What an optimal T2′ certificate looks like

Example 1: oxygen difluoride, in cc-pVDZ

Oxygen difluoride (F₂O, SMILES FOF, with its heavy atoms numbered from the left). Its nuclei are fixed at these points, in Å:
F1 0 −1.091 0.253
O 0 0 −0.569
F3 0 1.091 0.253
We keep 20 electrons in 39 localized RHF/cc-pVDZ orbitals, and freeze 6 core electrons. Filled in Hartree–Fock: 1 = s(F1), 2 = p(F1), 3 = px(F1), 4 = σ(F1–O), 5 = s(O), 6 = px(O), 7 = σ(O–F3), 8 = s(F3), 9 = p(F3), 10 = px(F3). Empty: 11 = σ*(F1–O), 12 = σ*(O–F3). Outer (empty, and beyond the valence shells): 13–21 = s, px, py, pz, dxy, dyz, dz², dxz, dx²−y² on F1; 22–30 = s, px, py, pz, dxy, dyz, dz², dxz, dx²−y² on O; 31–39 = s, px, py, pz, dxy, dyz, dz², dxz, dx²−y² on F3.

H is the Hamiltonian in these orbitals, defined by its integrals rounded to doubles, and E₀ is its lowest singlet energy, in this finite basis and not the continuum. Energies are in millihartree, measured from the Hartree–Fock energy, rounded to −273.46760 hartree. Hartree–Fock means the solution that our iterations reach, which need not be the lowest. Bounds are proved, rounding errors included, and other numbers are only computed. The bounds are rounded outwards, and the windows between them come from the printed numbers. A solve can stop short of its optimum, usually by under 0.1 millihartree, so two solves of the same program can differ slightly.

A lower bound L comes from a semidefinite program that writes H − L as a sum of squares, plus terms that vanish at this electron number and spin. The P, Q and G conditions supply the squares O†O in which O is a sum of terms a_p a_q (P), of terms a†_p a†_q (Q), or of terms a†_p a_q and a constant (G). The T2′ condition supplies (C + u)†(C + u) + (C + v)(C + v)†, whose three-body parts cancel. Here C is a sum of cubic terms a†_p a_q a_r, and u and v are sums of single annihilators. We use the doublet part of T2′, in which C has spin ½ and is a sum of terms E_pq a_r, where E_pq = a†_p↑ a_q↑ + a†_p↓ a_q↓. The dual program minimizes the energy over one- and two-electron density matrices that give the vanishing terms a zero mean and no allowed square a negative one. No real state need have these relaxed density matrices. A square's mean is a quadratic form in its coefficients, so each condition says that this form's matrix has no negative eigenvalue. To write it, we normal-order the terms with respect to Hartree–Fock, and count distinct products of spin-orbital operators as orthonormal.

An upper bound comes from a trial state, for which we try two or more choices of orbitals and starting point, suggested by a rough solve with T2′, and keep the most promising. Apart from the bound, we compute the state's second-order perturbation correction, from a random sample of its terms if there are too many to sum. After the rough solve, each solve starts near the trial state's density matrices or from an earlier solution, so a relaxed value that hardly affects the lower bound can stay too close to the trial state's.

A selected-CI trial state of about 2 million determinants in localized orbitals gives E₀ ≤ −591.9, and second-order perturbation theory would lower its energy by 10.5. P, Q and G give E₀ ≥ −769.2, so the window between the bounds is 177.3 wide. Adding T2′ gives E₀ ≥ −606.7, a window of 14.8.

Where the energy is. The pair energy of two occupied orbitals is the mean of the terms of H that move an electron from each into the empty orbitals.
pair (a selection) | in the trial state | relaxed, with P, Q and G | relaxed, with T2′ too
2,3: p(F1), px(F1) | −28.5 | −31.6 | −29.4
2,4: p(F1), σ(F1–O) | −24.4 | −30.9 | −25.6
5,5: s(O), s(O) | −19.1 | −31.1 | −19.9
5,6: s(O), px(O) | −21.6 | −28.4 | −22.5
7,7: σ(O–F3), σ(O–F3) | −39.8 | −47.9 | −40.3
7,10: σ(O–F3), px(F3) | −21.8 | −26.5 | −22.6

Where the slack is. The certificate isn't unique, since a conserved quantity such as N̂ times an annihilator can be moved between C and u and v. We move all of those out of C, which makes its coefficients traceless. A block's weight is the sum of its squared coefficients, its rank counts its orthogonal squares that weigh over 1 millihartree, and its slack is the mean of its squares in the trial state. The slacks add up to the window, apart from rounding. A spin multiplet of squares counts once in the rank, and in full in the weight. With T2′, the ranks can depend on how many squares our solver starts with, and need not be what the optimum requires. With P, Q and G alone:
block | rank | weight | slack
singlet P | 399 | 49000 | 29.05
triplet P | 302 | 130000 | 25.23
singlet Q | 36 | 4500 | 10.16
triplet Q | 11 | 1100 | 3.98
singlet G | 286 | 110000 | 77.10
triplet G | 174 | 50000 | 31.73
With T2′:
block | rank | weight | slack
singlet P | 74 | 4700 | 0.10
triplet P | 39 | 1800 | 0.01
singlet Q | 5 | 340 | 0.06
triplet Q | 0 | under 1 | 0.00
singlet G | 22 | 8100 | 2.04
triplet G | 4 | 27 | 0.00
T2′ | 46 | 160000 | 12.50

Dressed annihilators. The Hartree–Fock state is annihilated by a_s if s is empty and by a†_s if s is filled. So call a_s the leading term of s, in u if s is empty and in v if it is filled. Let Z be the Gram matrix of the T2′ squares' coefficients, shared equally between the two spins, and let W be its block on the leading terms. Column s of Z W⁻¹ defines a square τ_s with the coefficient 1 on the leading term of s and 0 on the other leading terms. With no repulsion, W could be f − μ on the empty orbitals and μ − f on the filled ones, for the Fock matrix f and a Fermi level μ. The table compares them, for the valence orbitals and one outer orbital of each type. It then gives, in thousandths, the trial state's mean of the leading term's square alone (n_s or 1 − n_s, for one spin), its mean of τ_s, and the mean of τ_s at the relaxed density matrices of P, Q and G, where a negative value is a violation. We start the solver with each W_ss near |f_ss − μ|. We stop it once the bound has settled, so a W_ss that hardly affects the bound can still be well off its optimal value.
orbital (a selection) | f_ss | W_ss | leading term alone | τ_s | τ_s, relaxed
1 s(F1) | −1466 | 946 | 8.3 | 0.28 | −5.2
2 p(F1) | −728 | 252 | 12.8 | 0.75 | −3.2
3 px(F1) | −725 | 229 | 10.3 | 0.48 | 5.8
4 σ(F1–O) | −1069 | 629 | 33.9 | 0.71 | −12.7
5 s(O) | −1141 | 641 | 14.8 | 0.55 | −8.2
6 px(O) | −672 | 183 | 13.7 | 0.90 | 13.3
7 σ(O–F3) | −1069 | 629 | 33.9 | 0.70 | −12.7
8 s(F3) | −1466 | 946 | 8.3 | 0.28 | −5.2
9 p(F3) | −728 | 252 | 12.8 | 0.75 | −3.2
10 px(F3) | −725 | 229 | 10.3 | 0.47 | 5.8
11 σ*(F1–O) | 220 | 85 | 40.5 | 1.78 | −1.4
12 σ*(O–F3) | 220 | 85 | 40.5 | 1.78 | −1.4
13 outer s(F1) | 2236 | 2016 | 3.4 | 0.09 | −0.8
14 outer px(F1) | 1444 | 1281 | 6.9 | 0.13 | −1.1
17 outer dxy(F1) | 3922 | 3661 | 1.5 | 0.04 | −0.9
22 outer s(O) | 1876 | 1692 | 3.3 | 0.10 | −0.7
23 outer px(O) | 1161 | 1043 | 7.4 | 0.17 | −1.4
26 outer dxy(O) | 2857 | 2633 | 2.0 | 0.07 | −1.6

Off the diagonal:
orbitals (a selection) | f_st | W_st
7,8 (occupied) | −347 | 295
4,5 (occupied) | −263 | 224
4,7 (occupied) | −95 | 79
3,6 (occupied) | −91 | 85
24,27 (empty) | 475 | 448
18,27 (empty) | −451 | −426
22,30 (empty) | −448 | −414
30,36 (empty) | 350 | 332

Double excitations. If the state has the amplitude t on the excitation i↑ j↓ → a↑ b↓, then to first order τ_a needs the term −t E_bj a_i and τ_i the term t E_jb a_a, in order to vanish on it. First-order perturbation theory with the diagonal of f gives t = −(ai|bj)/Δ, where Δ = f_aa + f_bb − f_ii − f_jj. The trial state's counterpart is ⟨a†_a↑ a†_b↓ a_j↓ a_i↑⟩.
i,j → a,b (a selection) | (ai|bj) | Δ | first-order t | trial state | coefficient in τ_a | in τ_i
1,1 → 11,11: s(F1), s(F1) → σ*(F1–O), σ*(F1–O) | 72 | 3372 | −0.021 | −0.025 | 0.019 | −0.037
1,4 → 11,11: s(F1), σ(F1–O) → σ*(F1–O), σ*(F1–O) | −15 | 2975 | 0.005 | 0.028 | −0.025 | 0.031
3,2 → 14,16: px(F1), p(F1) → outer px(F1), outer pz(F1) | 111 | 4426 | −0.025 | −0.025 | 0.028 | −0.015
3,3 → 14,14: px(F1), px(F1) → outer px(F1), outer px(F1) | 175 | 4338 | −0.040 | −0.044 | 0.047 | −0.027
4,2 → 11,12: σ(F1–O), p(F1) → σ*(F1–O), σ*(O–F3) | −40 | 2237 | 0.018 | 0.022 | −0.014 | 0.023
4,3 → 11,14: σ(F1–O), px(F1) → σ*(F1–O), outer px(F1) | −104 | 3458 | 0.030 | 0.026 | −0.028 | 0.029
4,4 → 11,11: σ(F1–O), σ(F1–O) → σ*(F1–O), σ*(F1–O) | 241 | 2578 | −0.093 | −0.127 | 0.128 | −0.136
4,5 → 11,11: σ(F1–O), s(O) → σ*(F1–O), σ*(F1–O) | −14 | 2650 | 0.005 | 0.029 | −0.034 | 0.030
4,6 → 11,23: σ(F1–O), px(O) → σ*(F1–O), outer px(O) | 85 | 3122 | −0.027 | −0.026 | 0.029 | −0.029
4,7 → 11,12: σ(F1–O), σ(O–F3) → σ*(F1–O), σ*(O–F3) | −65 | 2578 | 0.025 | 0.023 | −0.026 | 0.027
5,5 → 12,12: s(O), s(O) → σ*(O–F3), σ*(O–F3) | 73 | 2722 | −0.027 | −0.035 | 0.038 | −0.050
5,6 → 22,23: s(O), px(O) → outer s(O), outer px(O) | 104 | 4850 | −0.021 | −0.023 | 0.025 | −0.016
6,6 → 11,11: px(O), px(O) → σ*(F1–O), σ*(F1–O) | 31 | 1784 | −0.017 | −0.028 | 0.039 | −0.057
6,6 → 23,23: px(O), px(O) → outer px(O), outer px(O) | 149 | 3666 | −0.041 | −0.045 | 0.047 | −0.023
7,9 → 12,34: σ(O–F3), p(F3) → σ*(O–F3), outer pz(F3) | −82 | 3546 | 0.023 | 0.020 | −0.022 | 0.023
8,10 → 31,32: s(F3), px(F3) → outer s(F3), outer px(F3) | 127 | 5871 | −0.022 | −0.023 | 0.024 | −0.016
9,9 → 34,34: p(F3), p(F3) → outer pz(F3), outer pz(F3) | 120 | 4514 | −0.027 | −0.029 | 0.031 | −0.017

Other terms. These are the largest coefficients of E_pq a_r in some of the τ_s. Before each we give the integral (sr|pq), to which its product with a†_s contributes.

τ_9, led by p(F3):
p,q,r | (sr|pq) | coefficient
34,34,9: outer pz(F3), outer pz(F3), p(F3) | 703 | −0.18
9,9,9: p(F3), p(F3), p(F3) | 908 | −0.17
38,38,9: outer dxz(F3), outer dxz(F3), p(F3) | 863 | −0.17
32,32,9: outer px(F3), outer px(F3), p(F3) | 672 | −0.17
8,8,9: s(F3), s(F3), p(F3) | 870 | −0.17
37,37,9: outer dz²(F3), outer dz²(F3), p(F3) | 888 | −0.16
31,31,9: outer s(F3), outer s(F3), p(F3) | 718 | −0.16
10,10,9: px(F3), px(F3), p(F3) | 827 | −0.16

τ_23, led by outer px(O):
p,q,r | (sr|pq) | coefficient
23,6,6: outer px(O), px(O), px(O) | 149 | 0.05
27,27,6: outer dyz(O), outer dyz(O), px(O) | −164 | −0.03
5,5,6: s(O), s(O), px(O) | −197 | −0.03
28,28,6: outer dz²(O), outer dz²(O), px(O) | −162 | −0.03
6,6,6: px(O), px(O), px(O) | −217 | −0.03
12,7,6: σ*(O–F3), σ(O–F3), px(O) | −85 | −0.03
11,4,6: σ*(F1–O), σ(F1–O), px(O) | 85 | 0.03
23,6,23: outer px(O), px(O), outer px(O) | −129 | 0.03

How the squares rebuild H. The term a†_s↑ a†_p↓ a_q↓ a_r↑ has the coefficient (sr|pq) in H. The T2′ squares supply it through products of a cubic term with a single operator from u or v, which can carry any of the four indices, and through products of two cubic terms. Up to rounding, the parts in each row add up to the integral.
integral (a selection) | value | single s | single r | single p | single q | two cubic terms | P | Q and G
(1,2|1,2) | 165 | 48 | 10 | 48 | 10 | 2 | 0 | 48
(1,3|1,3) | 168 | 56 | 12 | 56 | 12 | 1 | 0 | 32
(1,3|13,14) | 119 | 46 | 22 | 9 | 16 | 23 | 0 | 3
(1,3|21,3) | 129 | −1 | 6 | 96 | 8 | 4 | 0 | 16
(3,14|3,14) | 175 | 7 | 61 | 7 | 61 | 5 | 1 | 35
(4,11|4,11) | 241 | 71 | 12 | 71 | 12 | 35 | 2 | 37
(5,6|22,23) | 109 | 37 | 23 | 8 | 11 | 24 | 0 | 5
(5,6|30,6) | 109 | 0 | 6 | 74 | 7 | 5 | 0 | 16
(13,14|13,14) | 108 | 14 | 17 | 14 | 17 | 33 | 9 | 3

Example 2: oxygen difluoride with its F1–O and O–F3 bonds stretched to 1.55 Å, in 6-31G

The definitions and methods carry over from above, with every symbol now referring to this example.

Oxygen difluoride (F₂O, SMILES FOF, with its heavy atoms numbered from the left), with its F1–O and O–F3 bonds stretched from 1.37 to 1.55 Å. Its nuclei are fixed at these points, in Å:
F1 0 −1.238 0.287
O 0 0 −0.646
F3 0 1.238 0.287
We keep 20 electrons in 24 localized RHF/6-31G orbitals, and freeze 6 core electrons. Filled in Hartree–Fock: 1 = s(F1), 2 = p(F1), 3 = px(F1), 4 = σ(F1–O), 5 = s(O), 6 = px(O), 7 = σ(O–F3), 8 = s(F3), 9 = p(F3), 10 = px(F3). Empty: 11 = σ*(F1–O), 12 = σ*(O–F3). Outer (empty, and beyond the valence shells): 13–16 = s, px, py, pz on F1; 17–20 = s, px, py, pz on O; 21–24 = s, px, py, pz on F3.

Energies are in millihartree, measured from the Hartree–Fock energy, rounded to −273.36030 hartree.

A selected-CI trial state of about 500,000 determinants in localized orbitals gives E₀ ≤ −446.5, and second-order perturbation theory would lower its energy by 3.6. P, Q and G give E₀ ≥ −537.0, so the window between the bounds is 90.5 wide. Adding T2′ gives E₀ ≥ −454.0, a window of 7.5.

Where the energy is.
pair (a selection) | in the trial state | relaxed, with P, Q and G | relaxed, with T2′ too
1,3: s(F1), px(F1) | −10.7 | −14.6 | −11.0
1,4: s(F1), σ(F1–O) | −10.8 | −12.4 | −11.0
2,4: p(F1), σ(F1–O) | −18.0 | −22.3 | −18.7
3,4: px(F1), σ(F1–O) | −15.1 | −17.1 | −15.4
4,4: σ(F1–O), σ(F1–O) | −55.1 | −55.1 | −54.6
4,6: σ(F1–O), px(O) | −12.2 | −14.3 | −12.4
4,7: σ(F1–O), σ(O–F3) | −12.0 | −15.9 | −12.3
5,5: s(O), s(O) | −12.1 | −17.1 | −12.4
5,6: s(O), px(O) | −9.7 | −14.2 | −10.0
6,6: px(O), px(O) | −9.6 | −12.7 | −10.1
8,9: s(F3), p(F3) | −11.0 | −15.0 | −11.3
9,10: p(F3), px(F3) | −15.6 | −16.0 | −15.9

Where the slack is. With P, Q and G alone:
block | rank | weight | slack
singlet P | 85 | 6800 | 5.00
triplet P | 58 | 29000 | 11.53
singlet Q | 43 | 4800 | 9.24
triplet Q | 21 | 1600 | 3.98
singlet G | 150 | 38000 | 44.77
triplet G | 93 | 14000 | 15.90
With T2′:
block | rank | weight | slack
singlet P | 22 | 1200 | 0.02
triplet P | 10 | 520 | 0.00
singlet Q | 15 | 2300 | 0.24
triplet Q | 1 | 11 | 0.00
singlet G | 25 | 4100 | 1.26
triplet G | 8 | 130 | 0.00
T2′ | 25 | 48000 | 5.84

Dressed annihilators. Here W is nearly singular, so in forming the τ_s we don't count the leading term of 6.
orbital (a selection) | f_ss | W_ss | leading term alone | τ_s | τ_s, relaxed
1 s(F1) | −1523 | 877 | 7.5 | 0.20 | −4.2
2 p(F1) | −723 | 120 | 12.3 | 1.06 | −3.2
3 px(F1) | −722 | 96 | 7.8 | 0.44 | −0.3
4 σ(F1–O) | −852 | 349 | 66.1 | 1.16 | −14.6
5 s(O) | −1245 | 600 | 15.1 | 0.48 | −9.1
6 px(O) | −688 | 69 | 10.6 | – | –
7 σ(O–F3) | −852 | 349 | 66.1 | 1.16 | −14.6
8 s(F3) | −1523 | 877 | 7.5 | 0.20 | −4.2
9 p(F3) | −723 | 120 | 12.3 | 1.05 | −3.2
10 px(F3) | −722 | 96 | 7.8 | 0.44 | −0.3
11 σ*(F1–O) | 46 | 67 | 76.2 | 3.06 | −7.8
12 σ*(O–F3) | 46 | 67 | 76.2 | 3.07 | −7.8
13 outer s(F1) | 1839 | 1767 | 4.1 | 0.07 | −1.5
14 outer px(F1) | 1458 | 1396 | 7.1 | 0.09 | −1.6
17 outer s(O) | 1468 | 1421 | 4.4 | 0.10 | −1.3
18 outer px(O) | 1084 | 1081 | 8.5 | 0.14 | −2.6

Off the diagonal:
orbitals (a selection) | f_st | W_st
7,8 (occupied) | −274 | 226
4,5 (occupied) | −222 | 181
6,10 (occupied) | −56 | 50
4,7 (occupied) | −52 | 40
13,17 (empty) | −217 | −205
17,20 (empty) | 189 | 173
13,15 (empty) | 169 | 161
13,16 (empty) | −128 | −126

Double excitations.
i,j → a,b (a selection) | (ai|bj) | Δ | first-order t | trial state | coefficient in τ_a | in τ_i
1,1 → 11,11: s(F1), s(F1) → σ*(F1–O), σ*(F1–O) | 81 | 3138 | −0.026 | −0.026 | 0.018 | −0.047
2,7 → 12,12: p(F1), σ(O–F3) → σ*(O–F3), σ*(O–F3) | −7 | 1667 | 0.004 | 0.021 | −0.020 | 0.035
3,2 → 14,16: px(F1), p(F1) → outer px(F1), outer pz(F1) | 114 | 4444 | −0.026 | −0.026 | 0.027 | −0.019
4,3 → 11,14: σ(F1–O), px(F1) → σ*(F1–O), outer px(F1) | −104 | 3078 | 0.034 | 0.026 | −0.033 | 0.031
4,6 → 11,18: σ(F1–O), px(O) → σ*(F1–O), outer px(O) | 86 | 2670 | −0.032 | −0.027 | 0.037 | −0.033
4,7 → 11,12: σ(F1–O), σ(O–F3) → σ*(F1–O), σ*(O–F3) | −71 | 1796 | 0.040 | 0.034 | −0.047 | 0.042
5,5 → 12,12: s(O), s(O) → σ*(O–F3), σ*(O–F3) | 82 | 2582 | −0.032 | −0.039 | 0.049 | −0.065
5,6 → 17,18: s(O), px(O) → outer s(O), outer px(O) | 104 | 4485 | −0.023 | −0.026 | 0.027 | −0.015
5,7 → 12,12: s(O), σ(O–F3) → σ*(O–F3), σ*(O–F3) | −16 | 2189 | 0.007 | 0.044 | −0.064 | 0.053
6,6 → 11,11: px(O), px(O) → σ*(F1–O), σ*(F1–O) | 28 | 1468 | −0.019 | −0.026 | 0.040 | –
6,6 → 18,18: px(O), px(O) → outer px(O), outer px(O) | 148 | 3544 | −0.042 | −0.048 | 0.049 | –
7,4 → 11,12: σ(O–F3), σ(F1–O) → σ*(F1–O), σ*(O–F3) | −11 | 1796 | 0.006 | 0.023 | −0.015 | 0.020
7,7 → 12,12: σ(O–F3), σ(O–F3) → σ*(O–F3), σ*(O–F3) | 250 | 1796 | −0.139 | −0.202 | 0.224 | −0.218
7,8 → 12,12: σ(O–F3), s(F3) → σ*(O–F3), σ*(O–F3) | −16 | 2467 | 0.006 | 0.038 | −0.050 | 0.054
8,10 → 21,22: s(F3), px(F3) → outer s(F3), outer px(F3) | 129 | 5542 | −0.023 | −0.025 | 0.023 | −0.017
9,7 → 11,12: p(F3), σ(O–F3) → σ*(F1–O), σ*(O–F3) | 34 | 1667 | −0.020 | −0.027 | 0.051 | −0.038
9,9 → 24,24: p(F3), p(F3) → outer pz(F3), outer pz(F3) | 125 | 4528 | −0.028 | −0.031 | 0.032 | −0.011
10,10 → 22,22: px(F3), px(F3) → outer px(F3), outer px(F3) | 178 | 4360 | −0.041 | −0.045 | 0.045 | −0.034

Other terms.

τ_3, led by px(F1):
p,q,r | (sr|pq) | coefficient
3,3,3: px(F1), px(F1), px(F1) | 930 | −0.29
14,14,3: outer px(F1), outer px(F1), px(F1) | 749 | −0.28
3,3,6: px(F1), px(F1), px(O) | −7 | 0.15
18,18,6: outer px(O), outer px(O), px(O) | −4 | −0.15
6,6,6: px(O), px(O), px(O) | −7 | −0.14
14,14,6: outer px(F1), outer px(F1), px(O) | −4 | 0.14
14,13,1: outer px(F1), outer s(F1), s(F1) | 120 | −0.13
1,3,1: s(F1), px(F1), s(F1) | 175 | −0.12

τ_9, led by p(F3):
p,q,r | (sr|pq) | coefficient
8,9,8: s(F3), p(F3), s(F3) | 173 | −0.25
22,22,9: outer px(F3), outer px(F3), p(F3) | 682 | −0.25
21,21,9: outer s(F3), outer s(F3), p(F3) | 701 | −0.22
10,10,9: px(F3), px(F3), p(F3) | 831 | −0.22
24,24,9: outer pz(F3), outer pz(F3), p(F3) | 723 | −0.21
8,8,9: s(F3), s(F3), p(F3) | 877 | −0.21
23,23,9: outer py(F3), outer py(F3), p(F3) | 701 | −0.18
21,24,8: outer s(F3), outer pz(F3), s(F3) | −99 | 0.16

τ_12, led by σ*(O–F3):
p,q,r | (sr|pq) | coefficient
8,8,7: s(F3), s(F3), σ(O–F3) | −261 | −0.44
9,9,7: p(F3), p(F3), σ(O–F3) | −239 | −0.44
10,10,7: px(F3), px(F3), σ(O–F3) | −243 | −0.43
24,24,7: outer pz(F3), outer pz(F3), σ(O–F3) | −184 | −0.39
22,22,7: outer px(F3), outer px(F3), σ(O–F3) | −178 | −0.39
23,23,7: outer py(F3), outer py(F3), σ(O–F3) | −191 | −0.37
21,21,7: outer s(F3), outer s(F3), σ(O–F3) | −169 | −0.36
5,5,7: s(O), s(O), σ(O–F3) | 214 | 0.34

How the squares rebuild H.
integral (a selection) | value | single s | single r | single p | single q | two cubic terms | P | Q and G
(1,3|13,14) | 120 | 45 | 11 | 6 | 40 | 18 | 0 | 0
(3,14|3,14) | 178 | 3 | 64 | 3 | 64 | −5 | 0 | 48
(4,11|4,11) | 250 | 63 | 15 | 63 | 15 | 49 | 0 | 45
(4,11|15,11) | −90 | −14 | 1 | −45 | −3 | −11 | 0 | −19
(5,6|17,18) | 106 | 40 | 11 | 11 | 22 | 21 | 1 | 1
(8,9|8,9) | 173 | 24 | 6 | 24 | 6 | 3 | 0 | 110
(8,10|8,10) | 175 | 29 | 8 | 29 | 8 | 5 | 0 | 94
(13,14|13,14) | 107 | 8 | 33 | 8 | 33 | 21 | 5 | 0
(17,18|17,18) | 108 | 18 | 17 | 18 | 17 | 30 | 8 | 0

Example 3: hypofluorous acid with its F–O–H angle at 135°, in cc-pVDZ

The definitions and methods carry over from above, with every symbol now referring to this example.

Hypofluorous acid (FHO, SMILES OF), with its F–O–H angle set to 135°. Its nuclei are fixed at these points, in Å:
O −0.261 0.602 0
F 0.363 −0.635 0
H −1.183 0.905 0
We keep 14 electrons in 31 localized RHF/cc-pVDZ orbitals, and freeze 4 core electrons. Filled in Hartree–Fock: 1 = sp(O), 2 = pz(O), 3 = σ(O–F), 4 = σ(O–H), 5 = s(F), 6 = p(F), 7 = pz(F). Empty: 8 = σ*(O–F), 9 = σ*(O–H). Outer (empty, and beyond the valence shells): 10–18 = s, px, py, pz, dxy, dyz, dz², dxz, dx²−y² on O; 19–27 = s, px, py, pz, dxy, dyz, dz², dxz, dx²−y² on F; 28–31 = s, px, py, pz on H.

Energies are in millihartree, measured from the Hartree–Fock energy, rounded to −174.70287 hartree.

A selected-CI trial state of about 1 million determinants in localized orbitals gives E₀ ≤ −403.2, and second-order perturbation theory would lower its energy by 3.4. P, Q and G give E₀ ≥ −505.7, so the window between the bounds is 102.5 wide. Adding T2′ gives E₀ ≥ −408.9, a window of 5.7.

Where the energy is.
pair (a selection) | in the trial state | relaxed, with P, Q and G | relaxed, with T2′ too
1,1: sp(O), sp(O) | −19.7 | −29.5 | −20.2
1,2: sp(O), pz(O) | −23.9 | −27.1 | −24.5
2,4: pz(O), σ(O–H) | −23.2 | −28.4 | −23.7
3,3: σ(O–F), σ(O–F) | −42.2 | −49.5 | −42.5
3,6: σ(O–F), p(F) | −23.2 | −27.9 | −23.7
4,4: σ(O–H), σ(O–H) | −25.5 | −35.4 | −26.0
6,7: p(F), pz(F) | −28.9 | −31.6 | −29.4

Where the slack is. With P, Q and G alone:
block | rank | weight | slack
singlet P | 285 | 46000 | 18.43
triplet P | 223 | 110000 | 16.65
singlet Q | 20 | 2600 | 5.37
triplet Q | 3 | 530 | 1.90
singlet G | 171 | 75000 | 41.50
triplet G | 110 | 38000 | 18.56
With T2′:
block | rank | weight | slack
singlet P | 93 | 8800 | 0.05
triplet P | 62 | 8400 | 0.01
singlet Q | 1 | 82 | 0.01
triplet Q | 0 | under 1 | 0.00
singlet G | 22 | 4800 | 0.73
triplet G | 9 | 110 | 0.00
T2′ | 39 | 110000 | 4.83

Dressed annihilators. Here W is nearly singular, so in forming the τ_s we don't count the leading term of 8.
orbital (a selection) | f_ss | W_ss | leading term alone | τ_s | τ_s, relaxed
1 sp(O) | −827 | 414 | 14.4 | 0.40 | −1.1
2 pz(O) | −563 | 161 | 14.8 | 0.56 | 7.3
3 σ(O–F) | −957 | 595 | 37.9 | 0.49 | −12.2
4 σ(O–H) | −1085 | 691 | 15.6 | 0.23 | −6.5
5 s(F) | −1436 | 979 | 8.7 | 0.18 | −4.8
6 p(F) | −683 | 251 | 11.1 | 0.30 | 1.1
7 pz(F) | −682 | 248 | 10.8 | 0.29 | 4.7
8 σ*(O–F) | 280 | 66 | 42.2 | – | –
9 σ*(O–H) | 468 | 321 | 13.3 | 0.29 | −2.1
10 outer s(O) | 1833 | 1614 | 2.8 | 0.05 | −0.5
11 outer px(O) | 1373 | 1200 | 3.6 | 0.06 | −0.6
14 outer dxy(O) | 3258 | 2937 | 1.6 | 0.03 | −1.1
19 outer s(F) | 2303 | 2026 | 3.5 | 0.05 | −0.6
20 outer px(F) | 1537 | 1310 | 5.9 | 0.07 | −0.7
23 outer dxy(F) | 4070 | 3731 | 1.5 | 0.02 | −0.8
28 outer s(H) | 655 | 541 | 1.0 | 0.10 | 0.2
29 outer px(H) | 2475 | 2228 | 0.4 | 0.02 | −0.1

Off the diagonal:
orbitals (a selection) | f_st | W_st
3,5 (occupied) | −335 | 285
1,4 (occupied) | −305 | 270
1,3 (occupied) | −196 | 164
3,4 (occupied) | −127 | 103
17,31 (empty) | 474 | 443
14,27 (empty) | −420 | −391
14,29 (empty) | 380 | 367
18,23 (empty) | −378 | −354

Double excitations.
i,j → a,b (a selection) | (ai|bj) | Δ | first-order t | trial state | coefficient in τ_a | in τ_i
1,1 → 8,8: sp(O), sp(O) → σ*(O–F), σ*(O–F) | 55 | 2214 | −0.025 | −0.035 | – | −0.056
1,3 → 8,8: sp(O), σ(O–F) → σ*(O–F), σ*(O–F) | −11 | 2344 | 0.005 | 0.032 | – | 0.036
2,2 → 8,8: pz(O), pz(O) → σ*(O–F), σ*(O–F) | 30 | 1686 | −0.018 | −0.033 | – | −0.066
2,2 → 13,13: pz(O), pz(O) → outer pz(O), outer pz(O) | 153 | 3534 | −0.043 | −0.048 | 0.051 | −0.026
2,2 → 16,16: pz(O), pz(O) → outer dz²(O), outer dz²(O) | 144 | 7366 | −0.020 | −0.022 | 0.022 | −0.019
3,2 → 8,13: σ(O–F), pz(O) → σ*(O–F), outer pz(O) | −85 | 3004 | 0.028 | 0.027 | – | 0.030
3,3 → 8,8: σ(O–F), σ(O–F) → σ*(O–F), σ*(O–F) | 242 | 2474 | −0.098 | −0.138 | – | −0.144
3,4 → 8,9: σ(O–F), σ(O–H) → σ*(O–F), σ*(O–H) | 61 | 2790 | −0.022 | −0.020 | – | −0.022
3,5 → 8,8: σ(O–F), s(F) → σ*(O–F), σ*(O–F) | −11 | 2953 | 0.004 | 0.029 | – | 0.031
3,6 → 8,20: σ(O–F), p(F) → σ*(O–F), outer px(F) | 89 | 3457 | −0.026 | −0.023 | – | −0.026
3,7 → 8,22: σ(O–F), pz(F) → σ*(O–F), outer pz(F) | 105 | 3401 | −0.031 | −0.028 | – | −0.031
4,2 → 9,13: σ(O–H), pz(O) → σ*(O–H), outer pz(O) | −93 | 3320 | 0.028 | 0.028 | −0.028 | 0.026
4,4 → 9,9: σ(O–H), σ(O–H) → σ*(O–H), σ*(O–H) | 165 | 3106 | −0.053 | −0.069 | 0.062 | −0.063
5,5 → 8,8: s(F), s(F) → σ*(O–F), σ*(O–F) | 74 | 3432 | −0.022 | −0.026 | – | −0.038
5,7 → 19,22: s(F), pz(F) → outer s(F), outer pz(F) | 127 | 5903 | −0.022 | −0.023 | 0.025 | −0.016
6,6 → 8,8: p(F), p(F) → σ*(O–F), σ*(O–F) | 28 | 1926 | −0.015 | −0.021 | – | −0.040
6,6 → 20,20: p(F), p(F) → outer px(F), outer px(F) | 132 | 4440 | −0.030 | −0.033 | 0.036 | −0.022
6,7 → 20,22: p(F), pz(F) → outer px(F), outer pz(F) | 117 | 4384 | −0.027 | −0.027 | 0.030 | −0.018
7,7 → 8,8: pz(F), pz(F) → σ*(O–F), σ*(O–F) | 28 | 1924 | −0.015 | −0.022 | – | −0.041
7,7 → 22,22: pz(F), pz(F) → outer pz(F), outer pz(F) | 176 | 4328 | −0.041 | −0.044 | 0.048 | −0.027

Other terms.

τ_5, led by s(F):
p,q,r | (sr|pq) | coefficient
5,5,8: s(F), s(F), σ*(O–F) | 55 | −0.09
5,7,7: s(F), pz(F), pz(F) | 169 | −0.07
21,21,8: outer py(F), outer py(F), σ*(O–F) | 29 | −0.07
5,6,6: s(F), p(F), p(F) | 168 | −0.07
19,19,8: outer s(F), outer s(F), σ*(O–F) | 2 | −0.07
20,20,8: outer px(F), outer px(F), σ*(O–F) | 8 | −0.07
22,22,8: outer pz(F), outer pz(F), σ*(O–F) | 0 | −0.07
24,24,8: outer dyz(F), outer dyz(F), σ*(O–F) | 0 | −0.07

τ_7, led by pz(F):
p,q,r | (sr|pq) | coefficient
22,22,7: outer pz(F), outer pz(F), pz(F) | 741 | −0.18
7,7,7: pz(F), pz(F), pz(F) | 928 | −0.13
5,7,5: s(F), pz(F), s(F) | 169 | −0.11
25,25,7: outer dz²(F), outer dz²(F), pz(F) | 921 | −0.11
22,19,5: outer pz(F), outer s(F), s(F) | 119 | −0.11
8,24,5: σ*(O–F), outer dyz(F), s(F) | −72 | 0.10
19,22,5: outer s(F), outer pz(F), s(F) | 119 | −0.09
26,26,7: outer dxz(F), outer dxz(F), pz(F) | 897 | −0.09

τ_9, led by σ*(O–H):
p,q,r | (sr|pq) | coefficient
9,4,28: σ*(O–H), σ(O–H), outer s(H) | −18 | 0.08
1,1,3: sp(O), sp(O), σ(O–F) | −44 | −0.07
31,31,9: outer pz(H), outer pz(H), σ*(O–H) | 629 | 0.07
9,9,9: σ*(O–H), σ*(O–H), σ*(O–H) | 660 | 0.07
13,2,28: outer pz(O), pz(O), outer s(H) | −30 | −0.07
28,28,8: outer s(H), outer s(H), σ*(O–F) | −2 | 0.07
30,30,9: outer py(H), outer py(H), σ*(O–H) | 636 | 0.07
29,29,1: outer px(H), outer px(H), sp(O) | 50 | 0.06

How the squares rebuild H.
integral (a selection) | value | single s | single r | single p | single q | two cubic terms | P | Q and G
(3,8|3,8) | 242 | 75 | 9 | 75 | 9 | 44 | 1 | 30
(3,8|21,8) | −88 | −24 | 1 | −34 | 1 | −16 | 0 | −15
(5,6|5,6) | 168 | 61 | 13 | 61 | 13 | 3 | 0 | 18
(5,6|19,20) | 102 | 41 | 21 | 6 | 13 | 19 | 0 | 2
(5,6|23,6) | 115 | −1 | 7 | 84 | 9 | 4 | 0 | 13
(5,7|5,7) | 169 | 62 | 13 | 62 | 13 | 2 | 0 | 18
(5,7|19,22) | 119 | 48 | 24 | 8 | 14 | 23 | 0 | 3
(5,7|25,7) | 150 | −1 | 8 | 112 | 10 | 5 | 0 | 17
(7,22|7,22) | 176 | 7 | 61 | 7 | 61 | 7 | 1 | 32
(7,25|19,22) | 104 | 8 | 86 | 2 | −8 | 6 | 0 | 11
(9,29|9,29) | 107 | 0 | 30 | 0 | 30 | −1 | 46 | 2
(19,22|19,22) | 107 | 15 | 17 | 15 | 17 | 32 | 9 | 3